Do 6fπ and 6hφ cross in KF²⁷⁺?

An electron in ℝ³ has H = −½Δ − 19/r_A − 9/r_B in atomic units, with A and B fixed R apart. In ξ = (r_A+r_B)/R and η = (r_B−r_A)/R, the level 6fπ has axial angular momentum m = 1, 2 nodes in ξ and 2 nodes in η, and 6hφ has m = 3, no node in ξ and 2 nodes in η (the names are those of the united atom). Are their energies E(R) ever equal?

Bounds are rounded outwards (lower ones down, upper ones up). The column "apart by at least" and the percentage come from the printed bounds.

6fπ starts from charge 28's 6f as −98/9 − (133/45)R². 4pπ, 5dπ and 6fπ never cross, so at large R they end at −361/32 (n = 4 on A), −361/50 (n = 5 on A) and −361/72 (n = 6 on A), 6fπ with parabolic numbers n₁ = 2, n₂ = 2. There it is about −361/72 − 9/R.
6hφ starts from charge 28's 6h as −98/9 − 0.09645R². 4fφ, 5gφ and 6hφ never cross, so at large R they end at −361/32 (n = 4 on A), −361/50 (n = 5 on A) and −361/72 (n = 6 on A), 6hφ with parabolic numbers n₁ = 0, n₂ = 2. There it is about −361/72 − 9/R − 162/(19R²).
These series put 6fπ lower at small R and 6hφ lower at large R.

With E = −2p²/R², 2r_Ar_B(H−E) is the sum of X = −∂(ξ²−1)∂ + m²/(ξ²−1) + p²(ξ²−1) − 28Rξ on ξ > 1 and Y = −∂(1−η²)∂ + m²/(1−η²) + p²(1−η²) − 10Rη on |η| < 1. 6fπ pairs X's third eigenvalue α with Y's third β, and 6hφ the lowest with the third. As α + β grows with p and vanishes at the level, a level is above a trial energy exactly when its α + β > 0 there. On Laguerre and Legendre series, X and Y are diagonal plus a sum of squares. Dropping the squares beyond a cut gives exact floors under α and β, and zeroing the coefficients beyond it gives ceilings.
At R = 0.8 and p = 1.88, 6fπ has α ≤ −14.9 and β ≤ 14.5, so α + β ≤ −0.4; 6hφ has α ≥ −31.9 and β ≥ 32.3, so α + β ≥ 0.4. So 6fπ < −2(1.88/0.8)² < 6hφ.
At R = 1.3 and p = 2.98, 6fπ has α ≥ −17.9 and β ≥ 18.3, so α + β ≥ 0.4; 6hφ has α ≤ −36.6 and β ≤ 36.0, so α + β ≤ −0.6. So 6hφ < −2(2.98/1.3)² < 6fπ.
Hence they cross between 0.8 and 1.3. At 1.3, cuts at N Laguerre and L Legendre terms give:
N | L | 6hφ | 6fπ | apart by at least | time
4 | 4 | [−12.1, −10.5] | [−11.0, −9.9] | overlap | 10 ms
4 | 6 | [−10.75, −10.69] | [−10.53, −10.23] | 0.16 | 10 ms
5 | 8 | [−10.700, −10.699] | [−10.367, −10.363] | 0.332 | 10 ms

Bisecting [0.8, 1.3], with cuts that enclose each level to 1/30 of their difference before rounding:
R | 6fπ | 6hφ | lower | N, L (each the larger of the two levels')
1 | [−10.928, −10.926] | [−10.841, −10.840] | 6fπ | 5, 8
1.2 | [−10.57, −10.55] | [−10.76, −10.75] | 6hφ | 5, 8
1.1 | [−10.750, −10.747] | [−10.805, −10.803] | 6hφ | 5, 8
1.05 | [−10.840, −10.839] | [−10.824, −10.823] | 6fπ | 6, 8
1.08 | [−10.786, −10.784] | [−10.813, −10.811] | 6hφ | 6, 8
1.06 | [−10.8213, −10.8212] | [−10.8195, −10.8194] | 6fπ | 6, 9
1.07 | [−10.804, −10.803] | [−10.816, −10.815] | 6hφ | 6, 8
1.065 | [−10.8123, −10.8122] | [−10.8176, −10.8174] | 6hφ | 6, 9
1.062 | [−10.8177, −10.8176] | [−10.8187, −10.8186] | 6hφ | 6, 9
A crossing lies in [1.06, 1.062], a range of 0.19%. The product RE falls as R grows, by the virial theorem, so the energy there is between 1.062×(−10.818)/1.06 ≥ −10.839 and 1.06×(−10.821)/1.062 ≤ −10.800, using long cuts for 6fπ's floor at 1.062 and its ceiling at 1.06.

There, uncertified, 6fπ has kinetic energy 8.90, ⟨ξ⟩ = 2.18 and ⟨η⟩ = −0.18 in its eigenfunctions of X and Y, and 6hφ has 10.41, 2.46 and −0.02, so the slopes differ by 1.51/1.06 ≈ 1.4.

Since RE falls, on a stretch [x, y] the difference 6fπ − 6hφ is at least (y × 6fπ's floor at y − x × 6hφ's ceiling at x)/y:
on [2.15, 2.5], (2.15×9.8 − 2.5×8.4)/2.5 ≥ 0.0280;
on [1.9, 2.15], (1.9×10.1 − 2.15×8.9)/2.15 ≥ 0.0255;
on [1.73, 1.9], (1.73×10.35 − 1.9×9.23)/1.9 ≥ 0.193;
on [1.6, 1.73], (1.6×10.47 − 1.73×9.54)/1.73 ≥ 0.143;
on [1.503, 1.6], (1.503×10.55 − 1.6×9.78)/1.6 ≥ 0.130;
on [1.428, 1.503], (1.428×10.61 − 1.503×9.97)/1.503 ≥ 0.110;
on [1.369, 1.428], (1.369×10.65 − 1.428×10.12)/1.428 ≥ 0.0899;
on [1.3, 1.322], (1.3×10.69 − 1.322×10.33)/1.322 ≥ 0.182.
With one more such stretch, not shown, that excludes a crossing from 1.3 to 2.5.